Raising a lower bound one Pauli string at a time: 10 electrons in 9 orbitals of the molecule C1O[SiH2]1 with its C–O bond stretched to 2.30 Å

The molecule CH₄OSi (SMILES C1O[SiH2]1), with its C–O bond stretched from 1.47 to 2.30 Å. Its heavy atoms lie in the xy plane. Bond lengths in Å: O–Si 1.57; C–Si 1.92; Si–H6 1.46. We keep 10 electrons in 9 delocalized RHF/cc-pVDZ orbitals, named by their main parts, and freeze the other 22. Filled in the mean field: 1 = σ(O–Si) + σ(C–Si), 2 = σ(O–Si) − σ(C–Si) − σ(Si–H6), 3 = p(O) + σ(C–Si) − σ(Si–H6), 4 = p(O) + pz(O), 5 = p(O) + σ(Si–H6) − pz(O). Empty: 6 = σ*(C–O), 7 = σ*(O–Si) − [sp(C) + sp(O) − sp(Si)], 8 = σ*(Si–H6), 9 = σ*(O–Si) + [sp(C) + sp(O) − sp(Si)].

We keep only the states in which each of the orbital pairs (1, 9), (2, 7), (3, 8) and (4, 6) holds one up and one down electron. Orbital 5 stays full. Each electron is then a qubit, which is 0 in the first orbital of its pair and 1 in the second. Qubits 1, 2, 3 and 4 are the pairs' up electrons, and 5, 6, 7 and 8 their down electrons. Leaving out states can only raise the energy, so a lower bound for these qubits is not one for the whole active space. In Pauli strings, with rounded coefficients in millihartree and without its constant or any very small terms, H is defined as the average of this sum and its image under the exchange of qubits 1 ↔ 5, 2 ↔ 6, 3 ↔ 7 and 4 ↔ 8:
−155 X1 − 1186 Z1 − 13 X2 − 550 Z2 − 49 X3 − 702 Z3 + 147 X4 − 424 Z4 − 7 X1X2 − 15 X1Z2 − 23 Y1Y2 + 16 Z1X2 − 26 Z1Z2 + 21 X1X3 + 9 X1Z3 + 2 Y1Y3 − 6 Z1Z3 − 27 X1X4 + 59 X1Z4 + 3 Y1Y4 − 26 Z1X4 + 37 Z1Z4 + 69 X1X5 + 37 X1Z5 + 31 Z1Z5 + 49 X1X6 + 13 X1Z6 + 15 Z1X6 + 12 Z1Z6 + 25 X1X7 + 21 X1Z7 + 6 Z1X7 + 11 Z1Z7 − 32 X1X8 + 31 X1Z8 − 34 Z1X8 + 46 Z1Z8 + 16 X2X3 − 4 X2Z3 + 11 Y2Y3 − 9 Z2X3 − 19 Z2Z3 − 32 X2Z4 + 10 Y2Y4 + 2 Z2X4 − 32 Z2Z4 + 39 X2X6 + 21 X2Z6 + 28 Z2Z6 − 10 X2X7 + 25 X2Z7 + 17 Z2X7 + 5 Z2Z7 + 11 X2X8 − 28 X2Z8 + 21 Z2X8 − 40 Z2Z8 − 17 X3X4 + 29 X3Z4 + 3 Y3Y4 + 2 Z3X4 − 3 Z3Z4 + 65 X3X7 − 21 X3Z7 + 13 Z3Z7 − 16 X3X8 + 30 X3Z8 − 2 Z3X8 − 4 Z3Z8 + 40 X4X8 − 109 X4Z8 + 106 Z4Z8

E₀ is the lowest eigenvalue of this H. Its energy is linear in the moments, the expectation values of Pauli strings. As H is real, we can take the state to be real, so that strings with an odd number of Y's have moment zero. We also average the state over the exchange, so that a string and its image have the same moment. Minimizing ⟨H⟩ over all values of the moments that meet a chosen set of necessary conditions is a semidefinite program, and gives a lower bound (the moment or sum-of-squares hierarchy, or bootstrap).

The conditions that we impose are:
- Box bounds: every moment is within ±1.
- The square O†O has ⟨O†O⟩ ≥ 0 for every real combination O of the operators in a chosen basis, so that their moment matrix ⟨A†B⟩ is positive semidefinite. The basis can hold 1 and any string on one or two qubits, times i if it has an odd number of Y's. Products follow from X² = Y² = Z² = 1, XY = iZ, YZ = iX and ZX = iY. A moment enters the program when it first appears in H or in a condition, so a larger basis can bring new unknowns. So we test a candidate on the known part of its matrix, leaving out the operators whose products with it are new moments.

This H is small enough to diagonalize, so we do that first. To make a trial state, we take the main kets of the exact lowest state, and optimize and round their amplitudes. This trial state, which we don't normalize, gives an upper bound. Its kets give the qubits in order, with Z = 1 on 0 and Z = −1 on 1.
ψ = 500|00000000⟩ − 27|00010001⟩ − 22|00100010⟩ − 15|10001000⟩ − 15|01000100⟩ + 13|00010000⟩ + 13|00000001⟩ − 8|01001000⟩ − 8|10000100⟩ + 5|10010000⟩ + 5|00110000⟩ + 5|00011000⟩ − 5|00010100⟩ + 5|10000001⟩ − 5|01000001⟩ + 5|00001001⟩ + 5|00000011⟩ + 4|00010010⟩ + 4|00100001⟩ + 3|01010000⟩ − 3|00101000⟩ − 3|10000010⟩ + 3|00000101⟩ − 2|11000000⟩ − 2|10100000⟩ + 2|00100100⟩ − 2|00001100⟩ + 2|01000010⟩ − 2|00001010⟩ − 2|10010001⟩ − 2|00011001⟩ + |00110011⟩
Its energy is U ≈ −2713.503, and its correlation energy, counted from its first ket, is 10.5. By the gap we mean U minus the lower bound, and by a gain or loss a rise or fall of the lower bound. We also use E₀ to judge our progress and decide when to stop.

We start with these operators in the basis:
Basis: 1, X1, Z1, X2, Z2, X3, Z3, X4, Z4, X5, Z5, X6, Z6, X7, Z7, X8, Z8
The bound is then −3088.

At each step we look for single operators or small groups that would rule out the current minimizer, and shortlist them, mainly by cheap estimates that use ψ. We try each candidate by solving again, and keep the one that raises the bound most per operator. Those that we show or work through are picked afterwards: the winner, and a sample that favours large gains and violations. Choices are made before rounding, and ties or very near ties are broken arbitrarily. Gains, losses and computed bounds follow from the rounded gaps, so a very small gain or loss shows as zero. Moments, matrix entries, weights and other diagnostics are each rounded from unrounded values, so they can disagree in the last digits, or show as zero when small. Numbers are computed in floating point unless they are called proved. Proved bounds are rounded outwards, and the windows between them come from the printed numbers, as do percentages. By the minimizer we mean the optimal moments, taken near their analytic centre if they aren't unique.

In tables, O combines the new operators, and perhaps some already in the basis, so that its square has a negative average at the minimizer.

Steps 1 to 7, showing only what we keep:
step | gap | add | O | ⟨O†O⟩ | in ψ | gain
1 | 374 | iY1Z2 | X1 − X2 + iY1Z2 | −3.0 | 1.0 | 137
2 | 237.3 | iY3 | X3 + 0.7 iY3 + 0.7 X7 | −0.80 | 0.46 | 82.8
3 | 154.5 | iY2 | iY2 + iY3 + 0.6 X2 + 0.6 X3 | −1.6 | 0.33 | 58.1
4 | 96.4 | iY4 | iY4 + 0.6 iY2 + 0.6 iY3 + 0.6 X4 | −1.4 | 0.85 | 60.4
5 | 36.0 | iY1 | iY1 + 0.6 X1 + 0.6 iY3 + 0.6 iY4 | −1.5 | 0.85 | 19.0
6 | 16.97 | X4Z8 | X4 + 0.5 iY4 + 0.5 X8 − 0.5 X4Z8 | −0.26 | 0.16 | 14.26
7 | 2.710 | iY4Z8 | X4 + iY4 − X4Z8 − iY4Z8 | −0.25 | 0.047 | 0.425

The dual solution is a certificate: it writes ⟨H⟩ as the bound plus nonnegative terms, such as weighted squares. A term's slack is its value in ψ, so the slacks add up to the gap and show where the bound, or ψ, falls short. In a tight certificate, an operator's square can therefore have a large weight only if the operator nearly annihilates ψ. A certificate's split into squares isn't unique, so squares that we quote in different places can come from different splits. If a square averages to −v at the minimizer, forcing it up to zero should raise the bound by about kv²/2, where k is its stiffness. A new operator often gains more than that, since it allows other squares too. One extra solve gives the stiffness of every square: 1/k = gᵀ(∇²Φ)⁻¹g, where g is the gradient of that average with respect to the independent moments, and Φ = −μ Σ log det is the interior-point solver's barrier, summed over the blocks and scalar inequalities, at the central path's point with μ = gap/200.

Step 8. The gap is 2.285. We try 29 candidates, and show 11.
Terms with most slack, taking at most one from each block: the square of X1 + 0.94 iY1 + 0.89 Z5 − 1.62 + … with weight 25 has 0.9.
The minimizer has ⟨Y4Y8⟩ = −0.05 (0.11 in ψ; coefficient 0 in ⟨H⟩), ⟨Z4⟩ = 0.98 and ⟨X4X8⟩ = −0.13. For O = iY4 − X8 − iY4Z8 + Z4X8,
⟨O†O⟩ = 4 − 4⟨Z4⟩ + 2⟨X4X8⟩ + 2⟨Y4Y8⟩ = 4.00 − 3.92 − 0.26 − 0.10 = −0.28, against 0.040 in ψ.
Adding Z4X8 would give the enlarged matrix the lowest eigenvalue −0.11, whose eigenvector's square has stiffness 48, which suggests a gain of 0.29. It gains 0.468.
Gains from other candidates: iY8 → 0.429; Z1Z6 → 0.318; iZ2Y8 → 0.435; Z3Z5 → 0.127; X3Z7 → 0.246; X4X8 and Y4Y8 → 0.362; X4X8, Y4Y8 and Z4Z8 → 0.363; iZ4Y8 → 0.463; iZ5Y8 → 0.340; iZ6Y8 → 0.433.
We keep Z4X8. To see why Z4X8 and X8 go together, note that Z4X8|00000000⟩ = X8|00000000⟩. So this ket of ψ is annihilated by Z4X8 − X8. Its square averages to 0.016 in ψ, against 1.0 for Z4X8 alone. The new certificate has Z4X8 in the square of iY4Z8 + 0.58 X4Z8 − 0.54 Z4X8 + 0.4 X8 + 0.82 + …, with weight 58, and its cross terms with Z4X8 supply −52 of the coefficient −109 of ⟨X4Z8⟩ in ⟨H⟩.

Step 9. The gap is 1.817. We try 29 candidates, and show 10.
The minimizer has ⟨Z1Z6⟩ = 0.9837 (0.996 in ψ), ⟨Z1⟩ = 0.9960, ⟨Z2⟩ = 0.9957 and ⟨X2X6⟩ = −0.081. For O = iY2 + 0.6 X2 − 0.4 iY2Z5 + 0.05 X6,
⟨O†O⟩ = 1.5225 − 1.2⟨Z2⟩ − 0.8⟨Z1⟩ + 0.48⟨Z1Z6⟩ + 0.06⟨X2X6⟩ = 1.52250 − 1.19484 − 0.79680 + 0.47218 − 0.00486 = −0.00182, against 0.0022 in ψ.
Adding iY2Z5 would bring in 5 new moments, and give eigenvalue −0.0015 and stiffness 130000, so we expect 0.15. It gains 0.123.
Other candidates:
add | lowest eigenvector of the enlarged matrix | eigenvalue −v | eigenvector's square in ψ | k | kv²/2 | gain
iY7, Z3X7 | 0.8 X7 + 0.4 iY7 − 0.4 Z3X7 + 0.08 X3 + … | −0.0063 | 0.00050 | 30000 | 0.60 | 0.285
X1Z6, iY1Z6 | 0.5 X1 + 0.5 iY1 − 0.5 X1Z6 − 0.5 iY1Z6 + … | −0.0079 | 0.0010 | 11000 | 0.34 | 0.285
Z1Z6 | 0.5 Z1 + 0.5 Z6 − 0.5 Z1Z6 − 0.5 | −0.0079 | 0.0010 | 11000 | 0.34 | 0.262
X2Z5, iY2Z5 | 0.5 X2 + 0.5 iY2 − 0.5 X2Z5 − 0.5 iY2Z5 + … | −0.0079 | 0.0010 | 11000 | 0.34 | 0.289
X3X7 | 0.4 Z3 + 0.4 Z7 − 0.08 X3X7 − 0.8 + … | −0.0063 | 0.00050 | 29000 | 0.58 | 0.266
X3Z7 | 0.8 X3 + 0.4 iY3 − 0.4 X3Z7 + 0.08 X7 + … | −0.0064 | 0.00039 | 30000 | 0.61 | 0.276
Z3Z7 | 0.5 Z3 + 0.5 Z7 − 0.5 Z3Z7 − 0.5 | −0.010 | 0.0077 | 6800 | 0.34 | 0.118
iX4Y8 | 0.5 Z4 + 0.5 Z8 − 0.4 Z6 + 0.1 iX4Y8 + … | −0.010 | 0.0056 | 5300 | 0.27 | 0.306
iY4X8 | 0.5 Z8 + 0.5 Z4 − 0.4 Z2 + 0.1 iY4X8 + … | −0.010 | 0.0056 | 5300 | 0.27 | 0.313
We keep iY4X8.

Step 10. The gap is 1.504. We try 30 candidates, and show 7.
Terms with most slack: the square of X1 + X2 + 0.99 iY2 − 2.72 + … with weight 26 has 0.47.
(a) The minimizer has ⟨Z3Z7⟩ = 0.977 (0.999 in ψ), ⟨Z3⟩ = 0.9943 and ⟨X3X7⟩ = −0.100. For O = X3 + 0.5 iY3 − 0.5 X3Z7 + 0.1 X7,
⟨O†O⟩ = 1.51 − 2⟨Z3⟩ + 0.2⟨X3X7⟩ + 0.5⟨Z3Z7⟩ = 1.5100 − 1.9886 − 0.0200 + 0.4885 = −0.0101, against 0.0008 in ψ.
Adding X3Z7 would bring in 14 new moments, and give eigenvalue −0.0067 and stiffness 34000, so we expect 0.76. It gains 0.344.
(b) The minimizer has ⟨Z2Z3⟩ = 0.9982 (0.993 in ψ) and ⟨X2X6⟩ = −0.078 (−0.059 in ψ; coefficient 39 in ⟨H⟩, counting every term with this moment). For O = iY2Z6 − iY2Z7 + 0.1 iZ2Y6,
⟨O†O⟩ = 2.01 − 2⟨Z2Z3⟩ + 0.2⟨X2X6⟩ = 2.0100 − 1.9964 − 0.0156 = −0.0020, against 0.012 in ψ.
Adding iY2Z6, iZ2Y6 and iY2Z7 would bring in 18 new moments, and give eigenvalue −0.0022 and stiffness 12000, so we expect 0.029. They gain 0.210, and separately they gain 0.003, 0.000 and 0.086.
Gains from other candidates: iY2Z7 → 0.086; Z2Z7 → 0.110; iY3Z6 → 0.090; X3X7 → 0.324; Z3Z7 → 0.166.
We keep X3Z7.

Step 11. The gap is 1.160. We try 29 candidates, and show 9.
The minimizer has ⟨Z2Z3⟩ = 0.9972 (0.993 in ψ), ⟨Z2⟩ = 0.9960, ⟨Z3⟩ = 0.9951 and ⟨X3X7⟩ = −0.091. For O = X3 + 0.7 iZ2Y3 + 0.3 iY3 + 0.1 X7,
⟨O†O⟩ = 1.59 − 1.4⟨Z2Z3⟩ − 0.6⟨Z3⟩ + 0.2⟨X3X7⟩ + 0.42⟨Z2⟩ = 1.5900 − 1.3961 − 0.5971 − 0.0182 + 0.4183 = −0.0031, against 0.0038 in ψ.
Adding iZ2Y3 would bring in 4 new moments, and give eigenvalue −0.0029 and stiffness 14000, so we expect 0.059. It gains 0.103.
Gains from other candidates: iY6, iY5Z6 and iZ5Y6 → 0.014; X1Z5 → 0.081; X2X6 → 0.069; Z3Z5 → 0.067; Z4Z5 → 0.020; X5Z7 → 0.005; X6Z7 → 0.004; iY6Z7 → 0.010.
We keep iZ2Y3. The new certificate has iZ2Y3 in the square of X3 + 0.95 iY3 + 0.05 iZ2Y3 − 0.16 + …, with weight 291.

Step 12. The gap is 1.057. We try 29 candidates, and show 10.
Terms with most slack: the square of X1 + 0.96 iY1 + 0.71 Z1 − 2.33 + … with weight 38 has 0.41.
The minimizer has ⟨Z2Z6⟩ = 0.985 (0.998 in ψ), ⟨X2X6⟩ = −0.075 (−0.059 in ψ; coefficient 39 in ⟨H⟩) and ⟨Z2⟩ = 0.9961. For O = X2 + 0.5 iY2 − 0.5 X2Z6 + 0.1 X6,
⟨O†O⟩ = 1.51 − 2⟨Z2⟩ + 0.2⟨X2X6⟩ + 0.5⟨Z2Z6⟩ = 1.5100 − 1.9922 − 0.0150 + 0.4925 = −0.0047, against 0.0025 in ψ.
Adding X2Z6 would bring in 17 new moments, and give eigenvalue −0.0035 and stiffness 33000, so we expect 0.20. It gains 0.120.
Gains from other candidates: iY6 → 0.002; iY6, iY5Z6 and iZ5Y6 → 0.009; X1X5 → 0.100; iX1Y5 → 0.027; X1Z5 → 0.118; X1Z8 and iY1Z8 → 0.038; Z1Z8 → 0.018; X5Z7 → 0.003; X6Z7 → 0.002.
We keep X2Z6. Note that X2Z6|00000000⟩ = X2|00000000⟩. So this ket of ψ is annihilated by X2Z6 − X2. Its square averages to 0.005 in ψ, against 1.0 for X2Z6 alone. The new certificate has X2Z6 in the square of X2 + 0.55 iY2 − 0.45 X2Z6 + 0.08 iY4Z8 + …, with weight 36.

Step 13. The gap is 0.937. We try 30 candidates, and show 9.
The off-diagonal moments that lower the minimizer's energy most, relative to ψ, are ⟨X1X5⟩ = −0.069 (−0.059 in ψ; coefficient 69 in ⟨H⟩), ⟨X4Z8⟩ = 0.058 (0.054 in ψ; coefficient −109 in ⟨H⟩) and ⟨X2X6⟩ = −0.067 (−0.059 in ψ; coefficient 39 in ⟨H⟩).
add | eigenvector | −v | in ψ | k | kv²/2 | gain
iY1Z3, iY1Z7 | 0.6 X1 + 0.5 iY1 + 0.5 iY1Z3 − 0.4 iY1Z7 + … | −0.0019 | 0.00065 | 40000 | 0.072 | 0.041
X1X5 | 0.4 Z1 + 0.4 Z5 − 0.06 X1X5 − 0.8 + … | −0.0024 | 0.00086 | 51000 | 0.15 | 0.129
X1Z5 | 0.8 X1 + 0.4 iY1 − 0.4 X1Z5 + 0.07 iY4 + … | −0.0027 | 0.00069 | 52000 | 0.19 | 0.157
iY1X5 | 0.6 Z1 − 0.3 Z4 + 0.04 iY1X5 − 0.6 + … | −0.0014 | 0.0017 | 44000 | 0.043 | 0.037
Z2X5 | 0.6 X2Z6 + 0.5 X5 − 0.5 Z2X5 − 0.3 X2 + … | −0.022 | 0.0016 | 170 | 0.041 | 0.018
Z2X6 | 0.5 X1 + 0.5 Z2X6 − 0.5 X6 + 0.3 iY1 + … | −0.026 | 0.0009 | 290 | 0.10 | 0.030
Z4Z5 | 0.5 Z5 − 0.5 Z4Z5 + 0.5 Z4 − 0.5 + … | −0.0045 | 0.00056 | 4300 | 0.044 | 0.020
X5Z6 | 0.5 X2 − 0.5 X2Z6 + 0.5 X5Z6 − 0.5 X5 + … | −0.040 | 0.0014 | 60 | 0.048 | 0.018
iY5Z8 | 0.5 X5 + 0.5 X2Z6 + 0.5 iY5Z8 − 0.4 X2 + … | −0.020 | 0.0041 | 180 | 0.036 | 0.049
We keep X1Z5. Note that X1Z5|00000000⟩ = X1|00000000⟩. So this ket of ψ is annihilated by X1Z5 − X1. Its square averages to 0.006 in ψ, against 1.0 for X1Z5 alone. The new certificate has X1Z5 in the square of X1 + 0.58 iY1 − 0.42 X1Z5 + 0.11 iY4 + …, with weight 61.

Step 14. The gap is 0.780. We try 30 candidates, and show 7.
Terms with most slack: the square of X1 + 0.97 iY1 + 0.75 Z4 − 1.53 + … with weight 54 has 0.25.
add | eigenvector | −v | in ψ | k | kv²/2 | gain
X1X6 | 0.5 Z2 + 0.5 Z5 − 0.5 Z6 + 0.08 X1X6 + … | −0.0066 | 0.0044 | 4100 | 0.089 | 0.074
Z1Z6 | 0.5 Z1 − 0.5 Z1Z6 + 0.5 Z6 − 0.5 + … | −0.0047 | 0.0010 | 21000 | 0.23 | 0.083
X2X5 | 0.5 Z6 + 0.5 Z1 − 0.5 Z2 + 0.08 X2X5 + … | −0.0066 | 0.0044 | 4100 | 0.089 | 0.073
Z2Z5 | 0.5 Z5 − 0.5 Z2Z5 + 0.5 Z2 − 0.5 + … | −0.0047 | 0.0010 | 21000 | 0.23 | 0.083
Z2X6 | 0.5 X1 + 0.5 Z2X6 − 0.5 X6 + 0.3 iY1 + … | −0.027 | 0.0009 | 570 | 0.21 | 0.054
X5Z6 | 0.5 X2 − 0.5 X2Z6 + 0.5 X5Z6 − 0.5 X5 + … | −0.041 | 0.0014 | 96 | 0.081 | 0.031
Z5X6 | 0.5 X1 + 0.5 Z5X6 − 0.5 X6 − 0.5 X1Z5 + … | −0.047 | 0.0017 | 74 | 0.082 | 0.034
We keep Z1Z6. Note that Z1Z6|00000000⟩ = Z1|00000000⟩. So this ket of ψ is annihilated by Z1Z6 − Z1. Its square averages to 0.005 in ψ, against 1.0 for Z1Z6 alone. The new certificate has Z1Z6 in the square of Z1 + Z6 − Z1Z6 − 1.03 + …, with weight 6.0.

Step 15. The gap is 0.697. We try 30 candidates, and show 10.
Off the diagonal, the energy is lowered most by ⟨X4Z8⟩ = 0.058 (0.054 in ψ; coefficient −109 in ⟨H⟩), ⟨X1X5⟩ = −0.063 (−0.059 in ψ; coefficient 69 in ⟨H⟩) and ⟨X2X6⟩ = −0.064 (−0.059 in ψ; coefficient 39 in ⟨H⟩).
add | eigenvector | −v | in ψ | k | kv²/2 | gain
iY5 | 0.5 X5 + 0.5 iY5 + 0.4 X2Z6 − 0.4 X2 + … | −0.024 | 0.0007 | 170 | 0.049 | 0.044
iY6 | 0.5 X6 + 0.5 iY6 + 0.5 X1Z5 − 0.4 X1 + … | −0.026 | 0.0010 | 160 | 0.054 | 0.027
Z1X5 | 0.5 Z1X5 − 0.5 X5 + 0.5 X2 + 0.4 iY2 + … | −0.027 | 0.0011 | 470 | 0.17 | 0.045
X1X6 | 0.5 Z2 − 0.5 Z6 + 0.5 Z5 + 0.08 X1X6 + … | −0.0019 | 0.0042 | 4700 | 0.008 | 0.008
X1X6, iY1X6 | 0.5 X1X6 + 0.5 iY1X6 + 0.4 Z5 − 0.4 + … | −0.030 | 0.0025 | 200 | 0.090 | 0.069
Z1Z7 | 0.5 Z7 − 0.5 Z1Z7 + 0.3 Z1 − 0.3 + … | −0.011 | 0.0006 | 2500 | 0.15 | 0.037
X2X5 | 0.5 Z6 − 0.5 Z2 + 0.5 Z1 + 0.08 X2X5 + … | −0.0019 | 0.0042 | 4700 | 0.008 | 0.007
iY3Z5 | 0.7 iY3 + 0.6 X3 − 0.3 iY3Z5 + 0.2 iZ2Y3 + … | −0.0020 | 0.00082 | 40000 | 0.080 | 0.036
X5Z6 | 0.5 X2 − 0.5 X2Z6 + 0.5 X5Z6 − 0.5 X5 + … | −0.039 | 0.0014 | 73 | 0.056 | 0.021
Z5X6 | 0.5 X1 + 0.5 Z5X6 − 0.5 X6 − 0.5 X1Z5 + … | −0.045 | 0.0017 | 52 | 0.053 | 0.023
We keep Z1X5.

Step 16. The gap is 0.652. We try 30 candidates, and show 11.
The minimizer has ⟨Z1Z7⟩ = 0.984 (0.993 in ψ), ⟨Z1⟩ = 0.997 and ⟨Z3⟩ = 0.995. For O = Z1 + Z7 − Z1Z7 − 1,
⟨O†O⟩ = 4 + 4⟨Z1Z7⟩ − 4⟨Z3⟩ − 4⟨Z1⟩ = 4.000 + 3.936 − 3.980 − 3.988 = −0.032, against 0.0006 in ψ.
Adding Z1Z7 would bring in 13 new moments, and give eigenvalue −0.011 and stiffness 2500, so we expect 0.15. It gains 0.038.
Gains from other candidates: Z1Z3 → 0.024; iZ1Y5 → 0.030; Z1X6 → 0.018; X1Z7 and iY1Z7 → 0.038; iY1Z7 → 0.036; Z2X6 → 0.036; Z3Z5 → 0.038; Z4Z5 → 0.036; X5Z6 → 0.021; iY5Z6 → 0.023.
We keep Z1Z7. Note that Z1Z7|00000000⟩ = Z7|00000000⟩. So this ket of ψ is annihilated by Z1Z7 − Z7. Its square averages to 0.006 in ψ, against 1.0 for Z1Z7 alone. The new certificate has Z1Z7 in the square of Z1Z7 − Z7 − 0.84 Z1 + 0.84 + …, with weight 1.4.

Step 17. The gap is 0.614. We try 30 candidates, and show 9.
The minimizer has ⟨X1Z2Z5X6⟩ = −0.074 (−0.03 in ψ; coefficient 0 in ⟨H⟩), ⟨Z2⟩ = 0.997, ⟨Z1Z5⟩ = 0.997 and ⟨Z1X2X5⟩ = −0.033. For O = iY1 + X1Z5 + Z2X6 − 0.9 X6,
⟨O†O⟩ = 3.81 − 2⟨Z1Z5⟩ + 2⟨X1Z2Z5X6⟩ − 1.8⟨Z1X2X5⟩ − 1.8⟨Z2⟩ = 3.810 − 1.994 − 0.148 + 0.059 − 1.795 = −0.068, against 0.012 in ψ.
Adding Z2X6 would bring in the new moments ⟨Y2Y6⟩, ⟨Z1Z2X6Z7⟩ and ⟨X2Z3Z6X7⟩, and give eigenvalue −0.030 and stiffness 220, so we expect 0.10. It gains 0.035.
Gains from other candidates: iY1Z5 → 0.014; iZ1Y5 → 0.029; X2X5 and iY2X5 → 0.021; X2X5, iY2X5 and Z2Z6 → 0.022; Z4Z5 → 0.029; X5Z6 → 0.019; iY5Z6 → 0.021; iY5Z8 → 0.026.
We keep Z2X6.

Step 18. The gap is 0.579. We try 29 candidates, and show 10.
Terms with most slack: the square of Z4 − 0.74 X4 + 0.67 X1 − 1.62 + … with weight 35 has 0.25.
add | eigenvector | −v | in ψ | k | kv²/2 | gain
iY8 | 0.6 iY8 − 0.4 X3Z7 + 0.4 X3 + 0.3 X8 + … | −0.0071 | 0.00091 | 240 | 0.006 | 0.073
iY1Z4 | 0.4 X8 − 0.4 Z4X8 − 0.4 X4Z8 + 0.2 iY1Z4 + … | −0.00069 | 0.0018 | 63000 | 0.015 | 0.023
iZ1Y5 | 0.6 iZ1Y5 + 0.5 X3Z7 − 0.5 X3 + 0.3 Z1X5 + … | −0.013 | 0.0007 | 54 | 0.005 | 0.010
iY1Z8 | 0.6 iY1 + 0.6 X1 − 0.3 Z1 − 0.2 iY1Z8 + … | −0.00052 | 0.00079 | 83000 | 0.011 | 0.028
Z1Z8 | 0.6 Z1Z8 − 0.5 Z8 − 0.3 Z1 − 0.2 Z1Z6 + … | −0.0047 | 0.0012 | 1700 | 0.019 | 0.027
X2Z5, iY2Z5 | 0.5 X2 − 0.5 X2Z5 − 0.4 iY2Z5 + 0.4 iY2 + … | −0.00051 | 0.00033 | 140000 | 0.018 | 0.017
Z3X7 | 0.5 Z3X7 − 0.5 X7 − 0.3 iY2 + 0.3 iY1 + … | −0.021 | 0.0010 | 80 | 0.018 | 0.010
X4Z5 | 0.6 X4 + 0.3 iY4 − 0.3 X4Z5 + 0.4 + … | −0.0010 | 0.0011 | 18000 | 0.009 | 0.017
iY4Z6 | 0.7 X4 + 0.5 iY4Z6 + 0.3 iY4 + 0.3 + … | −0.0012 | 0.0013 | 19000 | 0.014 | 0.027
iZ4Y8 | 0.6 iZ4Y8 − 0.4 X3Z7 + 0.4 X3 + 0.3 Z4X8 + … | −0.0068 | 0.00086 | 260 | 0.006 | 0.066
We keep iY8.

With 18 operators added, the bound is −2714.009 and the gap is 0.506. We stop here to keep the program small.

The sum-of-squares certificate for the conditions that we chose, rounded to rational numbers and verified in exact arithmetic, proves E₀ ≥ −2714.010. These are some of its main squares:
weight | operator | slack
541 | X1 + 0.96 iY1 + 0.05 Z4 − 0.13 + … | 0.08
360 | X3 + 0.93 iY3 + 0.09 X7 − 0.08 + … | 0.05
309 | X2 + 0.96 iY2 − 0.05 Z4 − 0.05 Z8 + … | 0.09
47 | X8 + 0.83 iY8 − 0.75 Z8 + 1.51 + … | 0.16
17 | iY4Z8 + 0.95 X4Z8 − 0.62 iY4 − 0.58 X4 + … | 0.03
8.7 | Z1 − 0.61 Z1Z6 + 0.49 Z6 − 1.07 + … | 0.02

With the trial state, we have proved −2714.010 ≤ E₀ ≤ −2713.502, a window of 0.508, or 4.8% of ψ's correlation energy. Our earlier diagonalization gave E₀ ≈ −2713.658, so the lower bound is off by 0.352 and the upper by 0.156.